Free energy of a four-state model with exclusions on the square lattice

Each site of the infinite square lattice is in one of the states a, b, c, d. Nearest neighbours may not form the pairs ac, ad, bb, cc or dd, in either order. The states have activities (1, 2, 3, 2). Bound κ = lim Z^(1/N), where Z sums these weights on a rectangle of N sites with free boundaries. The free energy per site is −kT ln κ.

Bounds are rounded outwards (lower ones down, upper ones up). Gaps and percentages come from the printed numbers.

Let λₙ and μₙ be the growth factors of Z per row on an open strip and on a cylinder, with rows of n sites. Building Z column by column instead uses a matrix S that is symmetric, because the weights are mirror symmetric. Rayleigh's principle for S, with half of a strip as trial vector, gives κ^(n−m) ≥ λₙ/λₘ for odd m < n, and tr Sⁿ gives κⁿ ≤ μₙ for even n (Calkin–Wilf).

Each growth factor is the top eigenvalue of a transfer matrix T. Rows equivalent under spatial symmetry form one class, as do those joined by a slash, which continue alike. Entry (i, j) sums the weights of all rows of class j that can follow one of class i. Rows that are forbidden, or that nothing can follow, are left out.

Strip of 1, on a, b, c, d: T = [1 2 0 0; 1 0 3 2; 0 2 0 2; 0 2 3 0] has the characteristic factor x⁴ − x³ − 18x² − 8x + 36, so λ₁ ≈ 4.7836.
Strip of 2, on aa, ab, bc/bd, cd: T = [1 4 0 0; 1 2 10 0; 0 2 10 6; 0 0 10 6] maps (6, 24, 35, 32) to (102, 404, 590, 542), so 404/24 ≤ λ₂ ≤ 102/6. Numerically, λ₂ ≈ 16.881. Closing it changes nothing, so μ₂ = λ₂.
Strip of 3, on aaa, aab, aba, abc, abd, bab, bcb, bcd, bdb, bdc, cbc, cbd, cdc, dbd, dcd: T = [1 4 2 0 0 4 0 0 0 0 0 0 0 0 0; 1 2 2 6 4 0 0 0 0 0 0 0 0 0 0; 1 4 0 0 0 4 12 0 8 0 0 0 0 0 0; 0 2 0 0 0 4 12 12 8 0 0 0 0 0 0; 0 2 0 0 0 4 12 0 8 12 0 0 0 0 0; 1 0 2 12 8 0 0 0 0 0 18 24 0 8 0; 0 0 2 12 8 0 0 0 0 0 18 24 18 8 0; 0 0 0 6 0 0 0 0 0 12 18 12 18 0 0; 0 0 2 12 8 0 0 0 0 0 18 24 0 8 12; 0 0 0 0 4 0 0 12 0 0 0 12 0 8 12; 0 0 0 0 0 4 12 24 8 0 0 0 0 0 12; 0 0 0 0 0 4 12 12 8 12 0 0 0 0 0; 0 0 0 0 0 0 12 24 0 0 0 0 0 8 12; 0 0 0 0 0 4 12 0 8 24 0 0 18 0 0; 0 0 0 0 0 0 0 0 8 24 18 0 18 0 0] maps (10, 14, 53, 73, 68, 109, 140, 106, 131, 80, 116, 88, 106, 114, 114) to (608, 854, 3230, 4464, 4152, 6648, 8546, 6450, 8006, 4880, 7076, 5396, 6504, 6992, 6964), so 608/10 ≤ λ₃ ≤ 6504/106. Numerically, λ₃ ≈ 61.096.
Cylinder of 3, on aaa, aab, bcd: T = [1 6 0; 1 4 0; 0 0 24], so μ₃ = 24.
Cylinder of 4, on aaaa, aaab, abab, abcb, abdb, bcbc, bcbd, bcdc, bdbd, bdcd, cdcd: T = [1 8 8 0 0 0 0 0 0 0 0; 1 6 4 12 8 0 0 0 0 0 0; 1 4 4 24 16 36 48 0 16 0 0; 0 2 4 24 16 36 48 36 16 0 0; 0 2 4 24 16 36 48 0 16 24 0; 0 0 4 24 16 36 48 72 16 0 36; 0 0 4 24 16 36 48 36 16 24 0; 0 0 0 12 0 36 24 72 0 24 36; 0 0 4 24 16 36 48 0 16 48 36; 0 0 0 0 8 0 24 36 16 48 36; 0 0 0 0 0 36 0 72 16 48 36] maps (7, 22, 156, 195, 176, 272, 214, 220, 234, 167, 221) to (1431, 4511, 32023, 39892, 35980, 55724, 43856, 45072, 47900, 34180, 45348), so 1431/7 ≤ μ₄ ≤ 32023/156. Numerically, μ₄ ≈ 204.86.

Each eigenvalue lies between a Rayleigh quotient and the largest ratio (Tv)ᵢ/vᵢ of a positive vector (Collatz–Wielandt), and what follows uses those enclosures unrounded, or the exact values. The table takes the best m, and gives the least gap so far in ln κ over the estimated entropy, Δ ≈ 0.49 per site. The time at n = 5 includes finding μ₅.
n | m | κ ≥ | κ ≤ | gap/Δ | time
2 | 1 | 3.5289 | 4.1087 | 31% | <0.01 s
3 | 1 | 3.5737 | – | 28% | <0.01 s
4 | 3 | 3.6505 | 3.7833 | 7.3% | <0.01 s
5 | 3 | 3.6598 | – | 6.8% | 0.01 s
6 | 5 | 3.6819 | 3.7332 | 2.8% | 0.04 s
7 | 5 | 3.6865 | – | 2.6% | 0.05 s
8 | 7 | 3.6978 | 3.7206 | 1.3% | 2 s
9 | 7 | 3.7002 | – | 1.1% | 2 s

Parity matters here: μ₃^(1/3) = 2.884 is below κ. The trial vector may also weight the states a, b, c, d along each side of the strip: (5, 5, 8, 4) lifts √(λ₃/λ₁) from 3.5737 to 3.5997, and (20, 2, 50, 1) lifts √(λ₅/λ₃) from 3.6598 to 3.7028.

Altogether 3.7028 ≤ κ ≤ 3.7206, so 1.3090 ≤ ln κ ≤ 1.3139. Averaging each interaction independently, like Pauling, gives κ ≈ 8 × (37/64)² = 2.6738, whose logarithm lies 66% of Δ below the lower bound.